Two electrons on a sphere around a magnetic monopole, between two solvable couplings

Two electrons on a sphere that is pierced evenly by six flux quanta have H = ½(π₁² + π₂²) + V, with V = 30/r along the chord r, for unit radius. For a radius of 30 bohr the energy is E/900 hartree. The π are kinetic momenta, every Landau level is kept, and there is no Zeeman term. E is the lowest level with total angular momentum 0, whose states are spatially symmetric.

Bounds are rounded outwards (lower ones down, upper ones up), and λ's fraction of the way between the solvable couplings is rounded down. Relative errors come from the printed numbers.

Write the state as f(r) times the free state in the lowest Landau level. On f, H = 3 + K + V, and means ⟨…⟩ have the weight r¹³ on [0, 2]. Here Krᵏ = ¼k(k + 14) rᵏ − k(k + 12) rᵏ⁻². With V = λ/r and ε = E − 3, f = Σcₖrᵏ needs k(k + 12)cₖ = λcₖ₋₁ + [¼(k − 2)(k + 12) − ε]cₖ₋₂, with c₀ = 1.

To end at degree 3 the series needs ε = 51/4, and then c₁ = (1/13)λ, c₂ = −51/112 + (1/364)λ², c₃ = −(557/21840)λ + (1/16380)λ³ and c₄ = 969/28672 − (421/698880)λ² + (1/1048320)λ⁴. The largest zero of c₄, λ² = 1263/4 + √64269, λ ≈ 23.8592, gives the nodeless ground state f ≈ 1 + 1.835r + 1.109r² + 0.2207r³.

To end at degree 4 the series needs ε = 18, and then c₁ = (1/13)λ, c₂ = −9/14 + (1/364)λ², c₃ = −(211/5460)λ + (1/16380)λ³, c₄ = 45/448 − (361/349440)λ² + (1/1048320)λ⁴ and c₅ = (8833/2475200)λ − (473/29702400)λ³ + (1/89107200)λ⁵. The largest zero of c₅, λ² = 1419/2 + √(741609/4), λ ≈ 33.7651, gives likewise f ≈ 1 + 2.597r + 2.489r² + 1.045r³ + 0.1625r⁴.

ε(λ) is concave, being a minimum of linear functions, and λ = 30 lies at least 0.61991 of the way from 23.8592 to 33.7651, so ε ≥ 51/4 + 0.61991 × 21/4 ≥ 16.0045. The two exact states, used as trial states, give the tangents 51/4 + 6.1408 × 0.53105 ≤ 16.0111 and 18 − 3.7651 × 0.52899 ≤ 16.0083, whose slopes are their means of 1/r.

At λ = 30 itself, take ε = 15.9, the best from a scan, and stop at degree 4, working with exact coefficients and rounding only for display:
f ≈ 1 + (30/13)r + 1.9047r² + 0.64670r³ + 0.068034r⁴
(K + V − 15.9)f ≈ 0.003917r³ + 0.1429r⁴.
Both are positive, so Barta gives ε ≥ 15.9.
With 17.04 and degree 3:
f ≈ 1 + (30/13)r + 1.8640r² + 0.56110r³
(K + V − 17.04)f ≈ −0.01720r² − 2.407r³.
Their signs differ everywhere, so the mean energy is lower and ε ≤ 17.04.

⟨Krᵏ⟩ = 0 and ⟨r⟩ = 28/15 give ⟨r²⟩ = 7/2, ⟨r³⟩ = 112/17, ⟨r⁴⟩ = 112/9, ⟨r⁵⟩ = 448/19, ⟨r⁶⟩ = 224/5, ⟨r⁷⟩ = 256/3 and ⟨r⁸⟩ = 1792/11. So Barta's unrounded f has ⟨f²⟩ ≈ 296.11, mean 15.9 + 0.10692614 and variance 0.0001220. The series ends at degree 5 with one change of sign at λ ≈ 26.45, where the second level is therefore at least 95/4, and it rises with λ, so Temple subtracts 0.0001220/(95/4 − 16.00692614).

Against the estimate ε ≈ 16.00691372 from 14 powers:
method | ε | relative error
chord | ≥ 16.0045 | 0.015%
series of degree 4 | ≥ 15.9 | 0.67%
Temple | ≥ 16.0069103 | 2.1×10⁻⁵%
better tangent | ≤ 16.0083 | 0.0087%
series of degree 3 | ≤ 17.04 | 6.5%
mean of Barta's f | ≤ 16.006927 | 8.3×10⁻⁵%
Hence 19.0069103 ≤ E ≤ 19.006927.